Four strictly correlated electrons in a row of two Gaussian dots

On a continuous line, the density ρ is a sum of normalized peaks, with weights 2.1 for exp(−0.5x²) and 1.9 for exp(−0.25(x − 2)²). Pairs at distance d repel with w = 1/(d + 1). V is the least mean repulsion of any plan, a joint distribution of the four positions with density ρ.

Bounds on the repulsion are rounded outwards (lower ones down, upper ones up), but the terms of a sum to the nearest. Gaps come from the printed numbers.

Let N(x) be the mean number to the left of x. For falling, convex w, Seidl's plan is optimal (Colombo, De Pascale and Di Marino): draw t uniformly from (0, 1), and put the electrons where N(x) = t, t + 1, t + 2 and t + 3. It keeps the count in every interval as steady as whole numbers allow. Here the electrons' territories meet at x = −0.20, 0.77 and 2.00.

To bound its energy, cut t into K equal slices. Since w is convex, a pair's mean repulsion in a slice is at least w at its mean distance (Jensen), and at most the chord of w there, drawn across all distances that the positions' ranges allow (w at the least, if they are unbounded). For K = 5, with the chords from unrounded positions:
t | ranges of the positions | mean positions | repulsion ≥ | ≤
0 to 0.2 | −∞ to −1.36, −0.20 to 0.00, 0.77 to 0.98, 2.00 to 2.32 | −1.820, −0.098, 0.871, 2.156 | 0.3674 + 0.2709 + 0.2010 + 0.5079 + 0.3073 + 0.4376 ≥ 2.092 | 2.279
0.2 to 0.4 | −1.36 to −0.94, 0.00 to 0.19, 0.98 to 1.20, 2.32 to 2.69 | −1.132, 0.096, 1.086, 2.503 | 0.4488 + 0.3108 + 0.2157 + 0.5025 + 0.2935 + 0.4137 ≥ 2.185 | 2.212
0.4 to 0.6 | −0.94 to −0.65, 0.19 to 0.38, 1.20 to 1.44, 2.69 to 3.14 | −0.79, 0.29, 1.32, 2.91 | 0.4808 + 0.3215 + 0.2128 + 0.4926 + 0.2762 + 0.3861 ≥ 2.170 | 2.196
0.6 to 0.8 | −0.65 to −0.41, 0.38 to 0.57, 1.44 to 1.70, 3.14 to 3.77 | −0.527, 0.475, 1.570, 3.433 | 0.4995 + 0.3229 + 0.2016 + 0.4773 + 0.2527 + 0.3493 ≥ 2.103 | 2.131
0.8 to 1 | −0.41 to −0.20, 0.57 to 0.77, 1.70 to 2.00, 3.77 to ∞ | −0.30, 0.67, 1.85, 4.45 | 0.5076 + 0.3175 + 0.1739 + 0.4587 + 0.2092 + 0.2778 ≥ 1.944 | 2.109

Averaging over the slices, with the last upper bound standing for V in gap/V:
K | V ≥ | V ≤ | gap/V | time
1 | 2.07 | 3.95 | 89% | 0.01 s
2 | 2.09 | 2.54 | 21% | 0.01 s
5 | 2.0988 | 2.1854 | 4.1% | 0.02 s
20 | 2.1025 | 2.1121 | 0.46% | 0.06 s
100 | 2.10300 | 2.10402 | 0.048% | 0.3 s
500 | 2.103055 | 2.103189 | 0.0064% | 2 s

The dual certificate is the Kantorovich potential u, whose slope at x is the leftward force from the other electrons when one is at x. With u(−∞) = 0, uncertified and from unrounded positions:
x | ρ | N(x) | the others | u′ | u
−2.5 | 0.040 | 0.014 | −0.2, 0.8, 2.0 | 0.18 | 0.72
−2 | 0.12 | 0.052 | −0.1, 0.8, 2.1 | 0.23 | 0.82
−1.5 | 0.30 | 0.153 | 0.0, 0.9, 2.2 | 0.30 | 0.95
−1 | 0.56 | 0.365 | 0.2, 1.2, 2.6 | 0.36 | 1.12
−0.5 | 0.85 | 0.721 | 0.5, 1.6, 3.5 | 0.40 | 1.31
0 | 1.0 | 1.199 | −1.4, 1.0, 2.3 | 0.17 | 1.47
0.5 | 1.0 | 1.726 | −0.5, 1.6, 3.5 | 0.04 | 1.52
1 | 0.93 | 2.222 | −1.3, 0.0, 2.4 | −0.17 | 1.48
1.5 | 0.78 | 2.647 | −0.6, 0.4, 3.3 | −0.21 | 1.39
2 | 0.65 | 3.002 | −3.1, −0.2, 0.8 | −0.33 | 1.28
2.5 | 0.54 | 3.299 | −1.1, 0.1, 1.1 | −0.30 | 1.12
3 | 0.43 | 3.542 | −0.7, 0.3, 1.4 | −0.26 | 0.97
3.5 | 0.31 | 3.725 | −0.5, 0.5, 1.6 | −0.22 | 0.85
4 | 0.20 | 3.850 | −0.4, 0.6, 1.8 | −0.18 | 0.75
4.5 | 0.11 | 3.927 | −0.3, 0.7, 1.9 | −0.15 | 0.67
5 | 0.056 | 3.968 | −0.2, 0.7, 1.9 | −0.12 | 0.60
5.5 | 0.025 | 3.987 | −0.2, 0.8, 2.0 | −0.10 | 0.55

Moving the peaks, with their shapes fixed (K = 200):
centres | V ≥ | V ≤
0, 1 | 2.36673 | 2.36723
0, 1.5 | 2.24624 | 2.24670
0, 3 | 1.81435 | 1.81473
0, 4 | 1.58574 | 1.58609